Barta bounds for the 4fδ level of SiF²²⁺ at R = 1.5

An electron in ℝ³ has H = −½Δ − 14/r_A − 9/r_B in atomic units, with A and B fixed 1.5 apart. With ξ = (r_A+r_B)/1.5 and η = (r_B−r_A)/1.5, 4fδ is ρ²e^(2iφ)f(ξ)g(η), in cylindrical ρ and φ, where f has no node and g has one node. We enclose its energy E without any integral.

Bounds are rounded outwards (lower ones down, upper ones up). Gaps come from the printed bounds.

For E = −(8/9)p², 2r_Ar_B(H−E) acts on fg as the sum of
X = −(ξ²−1)∂² − 6ξ∂ + p²(ξ²−1) − 34.5ξ and Y = −(1−η²)∂² + 6η∂ + p²(1−η²) − 7.5η.
X's lowest eigenvalue α and Y's second β grow with p and cancel at 4fδ, so α + β ≥ 0 at some p proves E ≥ −(8/9)p². Barta's inequality, applied between the nodes, keeps them within the ranges of Xf/f and Yg/g for trial functions with the right numbers of nodes. These ratios have poles unless Xf and Yg vanish at the nodes.

From below, take p = 3.88, t = (ξ−1)/(ξ+1) in [0,1), and f = (ξ+1)^(1.45) e^(−3.88ξ)h(t). Then Xf/f has the term (7.76×4.45 − 34.5)ξ ≥ 0.032, and the rest is −15.602 − 5.0025t − [t(1−t)²h″ + (3 − 14.62t − 3.9t²)h′]/h. Put h = exp(∫v dt) with v = 0.3. That makes the rest
−16.502 − 0.7065t + 1.35t² − 0.09t³,
whose turning and end values are −16.5020 at t = 0, −16.5961 at 0.27 and −15.9485 at 1. Adding the ξ term's 0.032, α ≥ −16.565.
Put g = (η−0.44)exp(∫v dη) with v = ℓ + (η−0.44)(1.5 − 0.4η), where ℓ ≈ 1.6369 has the least degree that makes Yg vanish at 0.44. Then Yg/g = 15.0544 − 7.5η − 15.0544η² − (1−η²)(2.6303 + 2.4746η + 2.0275η² − 1.3408η³ + 0.16η⁴) + 6η(0.9769 + 1.676η − 0.4η²) − (−4.4405 − 4.0738η − 3η² + 0.8η³), the last bracket coming from differentiating the factor (η−0.44). That is
16.8645 − 0.0393η − 1.3955η² + 0.6154η³ + 1.8675η⁴ − 1.3408η⁵ + 0.16η⁶,
whose turning and end values are 18.2612 at η = −1, 16.6029 at −0.57, 16.8648 at −0.01, 16.6060 at 0.69 and 16.7317 at 1. So β ≥ 16.602, α + β ≥ 0.037, and E ≥ −(8/9)(3.88)² ≥ −13.382. Here and below, coefficients are shown rounded, but each step and value uses the exact ones.

From above, take p = 3.83, and f = (ξ+1)^(1.5) e^(−3.83ξ)h(t). Then Xf/f has the term (7.66×4.5 − 34.5)ξ ≤ −0.03, and the rest is −15.99 − 5.25t − [t(1−t)²h″ + (3 − 14.32t − 4t²)h′]/h. Put h = exp(∫v dt) with v = 0.29. That makes the rest
−16.86 − 1.1813t + 1.3282t² − 0.0841t³,
whose turning and end values are −16.8600 at t = 0, −17.1306 at 0.47 and −16.7972 at 1. Adding the ξ term's −0.03, α ≤ −16.827.
Put g = (η−0.43)exp(∫v dη) with v = ℓ + (η−0.43)(1.44 − 0.26η), where ℓ ≈ 1.5826 has the least degree that makes Yg vanish at 0.43. Then Yg/g = 14.6689 − 7.5η − 14.6689η² − (1−η²)(2.4800 + 2.4701η + 1.9071η² − 0.8069η³ + 0.0676η⁴) + 6η(0.9634 + 1.5518η − 0.26η²) − (−4.4811 − 3.6853η − 2.88η² + 0.52η³)
= 16.6700 − 0.5043η − 1.9052η² + 1.1970η³ + 1.8395η⁴ − 0.8069η⁵ + 0.0676η⁶,
whose turning and end values are 16.7860 at η = −1, 16.2565 at −0.74, 16.7014 at −0.12, 16.1047 at 0.67 and 16.5577 at 1. So β ≤ 16.787, α + β ≤ −0.04, and E ≤ −(8/9)(3.83)² ≤ −13.03.

At p = 3.88, α's floor −16.565 becomes −20.58 without the coefficient 0.3. At p = 3.88, β's floor 16.602 becomes 14.64 with the node 0.44 at 0.39, 15.90 with the node 0.44 at 0.49, 5.30 without the coefficient 1.5 and 14.80 without the coefficient −0.4. Without (ξ+1)^(1.45), Xf/f would fall like −11.22ξ and give no bound.

Tuning p, the nodes and the polynomials in the two exponents, of the listed degrees in t and η, gives these bounds on E. It starts from a fit to the finite-difference results below. The slack is how far the floors lie under α and β at the true p.
degrees | lower | upper | gap/(−E) | slack under α, β | time
0, 1 | −22.6 | −11.4 | 84% | 4, 10 | 40 ms
0, 2 | −15.0 | −12.6 | 18% | 4, 0.6 | 60 ms
1, 3 | −13.35 | −13.12 | 1.7% | 0.01, 0.1 | 90 ms
1, 4 | −13.33 | −13.20 | 0.98% | 0.01, 0.07 | 0.1 s
2, 5 | −13.3002 | −13.2929 | 0.055% | 0.002, 0.01 | 90 ms
3, 7 | −13.29524 | −13.29484 | 0.0030% | 1×10⁻⁵, 0.0003 | 0.1 s
4, 9 | −13.295107 | −13.295061 | 0.00035% | 2×10⁻⁶, 5×10⁻⁵ | 0.1 s

Finite differences, uncertified, give E ≈ −13.2951 and α = −β ≈ −16.67, with g vanishing at η ≈ 0.443.